Binary alloy on the body-centred tetragonal lattice, with V₁, V₂, V₃, V₄ and V₅

The infinite body-centred tetragonal lattice consists of the integer points (x, y, z) with all three coordinates even or all odd, with metric R² = x² + y² + 3z². Each site has an occupation n = 0 or 1, and H = Σ V nᵢnⱼ, counting each pair once, with couplings labelled by symmetry class. A solute atom has n = 1, and a host atom n = 0.

class | R² | example | pairs per site
1 | 4 | (0,0,0) to (2,0,0) | 2
2 | 5 | (0,0,0) to (1,1,1) | 4
3 | 8 | (0,0,0) to (2,2,0) | 2
4 | 12 | (0,0,0) to (0,0,2) | 1
5 | 13 | (0,0,0) to (3,1,1) | 8

Bound the least energy per site E₀ at each concentration θ from 0 to 1/2, for (V₁, V₂, V₃, V₄, V₅) = (8, −1, −3, 3, 3), (10, 9, −6, 1, 6), (12, 9, 4, 2, 1), (8, 7, 1, 1, 3), (5, 4, 1, −1, 1) and (4, 4, 4, 2, 3).

With spatial averages θ = ⟨n⟩ and P = ⟨nᵢnⱼ⟩, the energy per site is E = 2V₁P₁ + 4V₂P₂ + 2V₃P₃ + V₄P₄ + 8V₅P₅. An inequality that holds in every state of a small cluster can be averaged over all the cluster's symmetry images. That makes it a linear constraint on these moments in any configuration, periodic or not. Below, a, b, c, … are the values on a cluster's sites, in order, and brackets give the classes of their pairs. Coexisting domains of two structures attain the chord between their points (θ, E). Kanamori's method proves a chord to be E₀ by writing E minus the chord as a sum of nonnegative terms.

For (8, −1, −3, 3, 3), E = 16P₁ − 4P₂ − 6P₃ + 3P₄ + 24P₅. A search of periodic cells suggests these structures, with moments (θ, P₁, P₂, P₃, P₄, P₅):
I: the pure host; (0, 0, 0, 0, 0, 0); E = 0
II: solute atoms only where x + y + z ≡ 0 mod 4 (4-site cell, space group I4/mmm); (1/4, 0, 0, 1/4, 0, 0); E = −3/2
III: solute atoms only where x − y ≡ 0 mod 3 (3-site cell, space group Fmmm); (1/3, 0, 1/6, 1/6, 1/3, 0); E = −2/3
IV: solute atoms only where x + y + z ≡ 0, 1 mod 4 (4-site cell, space group I4₁/amd); (1/2, 0, 1/4, 1/2, 0, 1/4); E = 2

On the right triangle a (−2,0,0), b (0,2,0), c (1,1,1) [bc in class 2; ab in 3; ac in 5], the integer N = a−b+c has ⟨N⟩ = θ and ⟨N²⟩ = 3θ − 2P₂ − 2P₃ + 2P₅, so N(N−1) ≥ 0 gives L₁ = θ − P₂ − P₃ + P₅ ≥ 0.
Chord I–II is exact, as E + 6θ = 6L₁ + 16P₁ + 2P₂ + 3P₄ + 18P₅ ≥ 0.
On the tetrahedron a (3,1,−1), b (0,0,0), c (0,2,0), d (3,1,1) [bc in 1; ad in 4; ab, ac, bd, cd in 5], N = a+b+c+d has ⟨N⟩ = 4θ and ⟨N²⟩ = 4θ + 2P₁ + 2P₄ + 8P₅, so (N−1)(N−2) ≥ 0 gives L₂ = 1 − 4θ + P₁ + P₄ + 4P₅ ≥ 0.
On the tetrahedron a (0,0,0), b (0,2,0), c (1,1,1), d (3,1,1) [ab, cd in 1; ac, bc in 2; ad, bd in 5], N = a+b+c+d has ⟨N⟩ = 4θ and ⟨N²⟩ = 4θ + 4P₁ + 4P₂ + 4P₅, so (N−1)(N−2) ≥ 0 gives L₃ = 1 − 4θ + 2P₁ + 2P₂ + 2P₅ ≥ 0.
Chord II–III is exact, as E − (10θ − 4) = 6L₁ + 3L₂ + L₃ + 11P₁ + 4P₅ ≥ 0.
On (0,0,0), (2,0,0), (1,1,1) [ab in 1; ac, bc in 2], (a+b−c)(a+b−c−1) ≥ 0 gives L₄ = θ + P₁ − 2P₂ ≥ 0.
Chord III–IV is exact, as E − (16θ − 6) = 6L₁ + 3L₂ + 3L₃ + 2L₄ + 5P₁ ≥ 0.

The formation energies E − 33θ are −39/4 (II), −35/3 (III) and −29/2 (IV). A linear program at fixed θ also bounds E₀, starting from the range that the one-site moment leaves each term alone (Fréchet's inequalities). The table gives its bound at the θ of II, III and IV as larger clusters are admitted, and the worst gap there, relative to the 25/4 by which IV beats a random arrangement with the same θ, which has E = 33/4.

θ | 1/4 | 1/3 | 1/2 | gap
each term alone (Fréchet) | −5/2 | −10/3 | −5 | 112%
plus L on ≤ 3 sites | −3/2 | −2 | −3 | 80%
plus L on ≤ 4 sites | −3/2 | −2/3 | 2 | 0

For (10, 9, −6, 1, 6), E = 20P₁ + 36P₂ − 12P₃ + P₄ + 48P₅. The candidates are:
I: θ = 0, E = 0
II: θ = 1/4, E = −3
V: solute atoms only where x ≡ 0 mod 2 (2-site cell, space group P4/mmm); (1/2, 1/2, 0, 1/2, 1/2, 0); E = 9/2

Chord I–II is exact, as E + 12θ = 12L₁ + 20P₁ + 48P₂ + P₄ + 36P₅ ≥ 0.
Chord II–V is exact, as E − (30θ − 21/2) = 12L₁ + L₂ + (19/2)L₃ + 29P₂ + 13P₅ ≥ 0.
The formation energies E − 93θ are −105/4 (II) and −42 (V). At θ = 1/2 the linear program's bound, with Fréchet's inequalities always kept, drops from 9/2 to 4 without L₂ and 1/2 without L₃. No other single L matters there.

For (12, 9, 4, 2, 1), E = 24P₁ + 36P₂ + 8P₃ + 2P₄ + 8P₅. The candidates are:
I: θ = 0, E = 0
VI: solute atoms only at (0,0,0), with periods (4,0,0), (0,4,0), (2,2,2) (8-site cell, space group I4/mmm); (1/8, 0, 0, 0, 0, 0); E = 0
VII: solute atoms only where 3x + 2y + 3z ≡ 0 mod 12 (6-site cell, space group C2/m); (1/6, 0, 0, 0, 0, 1/24); E = 1/3
II: θ = 1/4, E = 2
VIII: solute atoms only where 3x + 2y + 3z ≡ 0, 2 mod 12 (6-site cell, space group C2/c); (1/3, 0, 1/12, 1/6, 0, 1/8); E = 16/3
IX: solute atoms only at (0,0,0), (1,1,1), (1,3,3), with periods (4,0,0), (2,0,2), (0,4,0) (8-site cell, space group C222); (3/8, 0, 1/8, 1/4, 0, 1/8); E = 15/2
IV: θ = 1/2, E = 15

Chord I–VI is exact, as E = 24P₁ + 36P₂ + 8P₃ + 2P₄ + 8P₅ ≥ 0.
On a (0,−2,0), b (2,−2,0), c (0,0,0), d (2,0,0), e (0,2,0), f (2,2,0), g (−1,−1,1), k (1,−1,1), l (3,−1,1), m (−1,1,1), o (1,1,1), p (3,1,1), add these lines, whose means follow the arrows:
  −(a + b + e + f + g + l + m + p) − 2(c + d + k + o) → −16θ
  2(cd + ko) + ab + ac + bd + ce + df + ef + gk + gm + kl + lp + mo + op → 16P₁
  2(ck + co + dk + do) + ag + ak + bk + bl + cg + cm + dl + dp + em + eo + fo + fp → 20P₂
  ad + bc + cf + de + go + km + kp + lo → 8P₃
  al + am + ao + bg + bo + bp + cl + cp + dg + dm + eg + ek + ep + fk + fl + fm → 16P₅
Over 2¹² states the least sum is −2, so L₅ = 1 − 8θ + 8P₁ + 10P₂ + 4P₃ + 8P₅ ≥ 0.
Chord VI–VII is exact, as E − (8θ − 1) = L₅ + 16P₁ + 26P₂ + 4P₃ + 2P₄ ≥ 0.
On the octahedron a (1,1,−1), b (0,0,0), c (2,0,0), d (0,2,0), e (2,2,0), f (1,1,1) [bc, bd, ce, de in 1; ab, ac, ad, ae, bf, cf, df, ef in 2; be, cd in 3; af in 4], N = a+b+c+d+e+f has ⟨N⟩ = 6θ and ⟨N²⟩ = 6θ + 8P₁ + 16P₂ + 4P₃ + 2P₄, so (N−1)(N−2) ≥ 0 gives L₆ = 1 − 6θ + 4P₁ + 8P₂ + 2P₃ + P₄ ≥ 0.
Chord VII–II is exact, as E − (20θ − 3) = L₅ + 2L₆ + 8P₁ + 10P₂ ≥ 0.
On the tetrahedron a (1,1,−1), b (0,0,0), c (2,0,0), d (1,1,1) [bc in 1; ab, ac, bd, cd in 2; ad in 4], N = a+b+c+d has ⟨N⟩ = 4θ and ⟨N²⟩ = 4θ + 2P₁ + 8P₂ + 2P₄, so (N−1)(N−2) ≥ 0 gives L₇ = 1 − 4θ + P₁ + 4P₂ + P₄ ≥ 0.
On a (0,0,0), b (2,0,0), c (0,2,0), d (2,2,0), e (1,−1,1), f (−1,1,1), g (1,1,1) [ab, ac, bd, cd, eg, fg in 1; ae, af, ag, be, bg, cf, cg, dg in 2; ad, bc, ef in 3; bf, ce, de, df in 5], N = a+b+c+d+e+f+2g has ⟨N⟩ = 8θ and ⟨N²⟩ = 10θ + 16P₁ + 24P₂ + 6P₃ + 8P₅, so (N−2)(N−3) ≥ 0 gives L₈ = 3 − 15θ + 8P₁ + 12P₂ + 3P₃ + 4P₅ ≥ 0.
Chord II–VIII is exact, as E − (40θ − 8) = L₆ + L₇ + 2L₈ + 3P₁ ≥ 0.
On the tetrahedron a (0,0,0), b (2,0,0), c (1,−1,1), d (1,1,1) [ab, cd in 1; ac, ad, bc, bd in 2], N = a+b+c+d has ⟨N⟩ = 4θ and ⟨N²⟩ = 4θ + 4P₁ + 8P₂, so (N−1)(N−2) ≥ 0 gives L₉ = 1 − 4θ + 2P₁ + 4P₂ ≥ 0.
On the square a (0,0,0), b (2,0,0), c (0,2,0), d (2,2,0) [ab, ac, bd, cd in 1; ad, bc in 3], N = a+b+c+d has ⟨N⟩ = 4θ and ⟨N²⟩ = 4θ + 8P₁ + 4P₃, so (N−1)(N−2) ≥ 0 gives L₁₀ = 1 − 4θ + 4P₁ + 2P₃ ≥ 0.
On the sites of L₈, N = a+b+c+d+e+f+g has ⟨N⟩ = 7θ and ⟨N²⟩ = 7θ + 12P₁ + 16P₂ + 6P₃ + 8P₅, so (N−2)(N−3) ≥ 0 gives L₁₁ = 3 − 14θ + 6P₁ + 8P₂ + 3P₃ + 4P₅ ≥ 0.
Chord VIII–IX is exact, as E − (52θ − 12) = 2L₇ + 3L₉ + L₁₀ + 2L₁₁ ≥ 0.
On a (0,0,0), b (2,0,0), c (0,2,0), d (2,2,0), e (−1,1,1), f (1,1,1) [ab, ac, bd, cd, ef in 1; ae, af, bf, ce, cf, df in 2; ad, bc in 3; be, de in 5], N = a+b+c+d+e+f has ⟨N⟩ = 6θ and ⟨N²⟩ = 6θ + 10P₁ + 12P₂ + 4P₃ + 4P₅, so (N−2)(N−3) ≥ 0 gives L₁₂ = 3 − 12θ + 5P₁ + 6P₂ + 2P₃ + 2P₅ ≥ 0.
Chord IX–IV is exact, as E − (60θ − 15) = 2L₇ + L₉ + 4L₁₂ ≥ 0.
The formation energies E − 78θ are −39/4 (VI), −38/3 (VII), −35/2 (II), −62/3 (VIII), −87/4 (IX) and −24 (IV). At θ = 1/2 the linear program's bound drops from 15 to 14 without L₇, 102/7 without L₉ and 14 without L₁₂. No other single L matters there.

For (8, 7, 1, 1, 3), E = 16P₁ + 28P₂ + 2P₃ + P₄ + 24P₅. The candidates are:
I: θ = 0, E = 0
VI: θ = 1/8, E = 0
II: θ = 1/4, E = 1/2
X: solute atoms only at (0,0,0), (2,0,0), (0,2,0), with periods (4,0,0), (0,4,0), (2,2,2) (8-site cell, space group I4/mmm); (3/8, 1/4, 0, 1/4, 1/4, 0); E = 19/4
V: θ = 1/2, E = 19/2

Chord I–VI is exact, as E = 16P₁ + 28P₂ + 2P₃ + P₄ + 24P₅ ≥ 0.
Chord VI–II is exact, as E − (4θ − 1/2) = (1/2)L₅ + 12P₁ + 23P₂ + P₄ + 20P₅ ≥ 0.
On a (0,0,0), b (2,0,0), c (0,2,0), d (2,2,0), e (−1,−1,1), f (1,−1,1), g (−1,1,1), k (1,1,1), add:
  −4(d + e) − 5(b + c + f + g) − 6(a + k) → −40θ
  3(ab + ac + fk + gk) + 2(bd + cd + ef + eg) → 20P₁
  4(ae + ak + dk) + 3(af + ag + bk + ck) + 2(bf + cg) → 28P₂
  2(ad + bc + ek + fg) → 8P₃
  3(be + bg + ce + cf + df + dg) → 18P₅
Over 2⁸ states the least sum is −8, so L₁₃ = 4 − 20θ + 10P₁ + 14P₂ + 4P₃ + 9P₅ ≥ 0.
Chord II–X is exact, as E − (34θ − 8) = L₂ + 5L₃ + (1/2)L₁₃ + 11P₂ + (11/2)P₅ ≥ 0.
On the tetrahedron a (2,0,0), b (0,2,0), c (−1,−1,1), d (1,1,1) [ad, bd in 2; ab, cd in 3; ac, bc in 5], N = a+b+c+d has ⟨N⟩ = 4θ and ⟨N²⟩ = 4θ + 4P₂ + 4P₃ + 4P₅, so (N−1)(N−2) ≥ 0 gives L₁₄ = 1 − 4θ + 2P₂ + 2P₃ + 2P₅ ≥ 0.
Chord X–V is exact, as E − (38θ − 19/2) = L₂ + (15/2)L₃ + L₁₄ + 11P₂ + 3P₅ ≥ 0.
The formation energies E − 71θ are −71/8 (VI), −69/4 (II), −175/8 (X) and −26 (V). At θ = 1/2 the linear program's bound drops from 19/2 to 55/6 without L₁₄. No other single L matters there.

For (5, 4, 1, −1, 1), E = 10P₁ + 16P₂ + 2P₃ − P₄ + 8P₅. The candidates are:
I: θ = 0, E = 0
XI: solute atoms only at (0,0,0), with periods (0,0,2), (4,0,0), (0,4,0) (8-site cell, space group P4/mmm); (1/8, 0, 0, 0, 1/8, 0); E = −1/8
XII: solute atoms only at (0,0,0), with periods (2,2,0), (2,−2,0), (0,0,2) (4-site cell, space group P4/mmm); (1/4, 0, 0, 1/4, 1/4, 0); E = 1/4
XIII: solute atoms only at (0,0,0), (2,0,0), (0,2,0), with periods (0,0,2), (4,0,0), (0,4,0) (8-site cell, space group P4/mmm); (3/8, 1/4, 0, 1/4, 3/8, 0); E = 21/8
V: θ = 1/2, E = 11/2

On (0,0,0), (0,0,2) [in class 4], L₁₅ = ⟨b(1−a)⟩ = θ − P₄ ≥ 0.
Chord I–XI is exact, as E + θ = L₁₅ + 10P₁ + 16P₂ + 2P₃ + 8P₅ ≥ 0.
Chord XI–XII is exact, as E − (3θ − 1/2) = (1/2)L₅ + L₁₅ + 6P₁ + 11P₂ + 4P₅ ≥ 0.
Chord XII–XIII is exact, as E − (19θ − 9/2) = (7/4)L₃ + (3/4)L₉ + (1/2)L₁₃ + L₁₅ + (5/2)P₂ ≥ 0.
Chord XIII–V is exact, as E − (23θ − 6) = 3L₃ + 2L₉ + L₁₄ + L₁₅ ≥ 0.
The formation energies E − 35θ are −9/2 (XI), −17/2 (XII), −21/2 (XIII) and −12 (V). At θ = 1/2 the linear program's bound drops from 11/2 to 137/26 without L₃, 21/4 without L₉ and 31/6 without L₁₄. No other single L matters there.

For (4, 4, 4, 2, 3), E = 8P₁ + 16P₂ + 8P₃ + 2P₄ + 24P₅. The candidates are:
I: θ = 0, E = 0
VI: θ = 1/8, E = 0
XIV: solute atoms only at (0,0,0), with periods (0,2,0), (4,0,0), (2,0,2) (4-site cell, space group Cmmm); (1/4, 1/8, 0, 0, 0, 0); E = 1
X: θ = 3/8, E = 9/2
V: θ = 1/2, E = 9

Chord I–VI is exact, as E = 8P₁ + 16P₂ + 8P₃ + 2P₄ + 24P₅ ≥ 0.
Chord VI–XIV is exact, as E − (8θ − 1) = L₅ + 6P₂ + 4P₃ + 2P₄ + 16P₅ ≥ 0.
On the tetrahedron a (0,0,0), b (3,1,1), c (1,3,1), d (0,0,2) [bc in 3; ad in 4; ab, ac, bd, cd in 5], N = a+b+c+d has ⟨N⟩ = 4θ and ⟨N²⟩ = 4θ + 2P₃ + 2P₄ + 8P₅, so (N−1)(N−2) ≥ 0 gives L₁₆ = 1 − 4θ + P₃ + P₄ + 4P₅ ≥ 0.
On the sites of L₁₃, add:
  −2(a + d + e + k) − 3(b + c + f + g) → −20θ
  ab + ac + bd + cd + ef + eg + fk + gk → 8P₁
  2(bf + cg) + ae + af + ag + ak + bk + ck + dk → 11P₂
  2(bc + fg) + ad + ek → 6P₃
  2(be + bg + ce + cf + df + dg) → 12P₅
Over 2⁸ states the least sum is −4, so L₁₇ = 4 − 20θ + 8P₁ + 11P₂ + 6P₃ + 12P₅ ≥ 0.
Chord XIV–X is exact, as E − (28θ − 6) = 2L₁₆ + L₁₇ + 5P₂ + 4P₅ ≥ 0.
Chord X–V is exact, as E − (36θ − 9) = 4L₃ + 3L₁₄ + 2L₁₆ + 2P₂ + 2P₅ ≥ 0.
The formation energies E − 58θ are −29/4 (VI), −27/2 (XIV), −69/4 (X) and −20 (V). At θ = 1/2 the linear program's bound drops from 9 to 17/2 without L₁₄. No other single L matters there.

The searches whose results were kept took 0.4 s, with candidate clusters and inequalities already listed.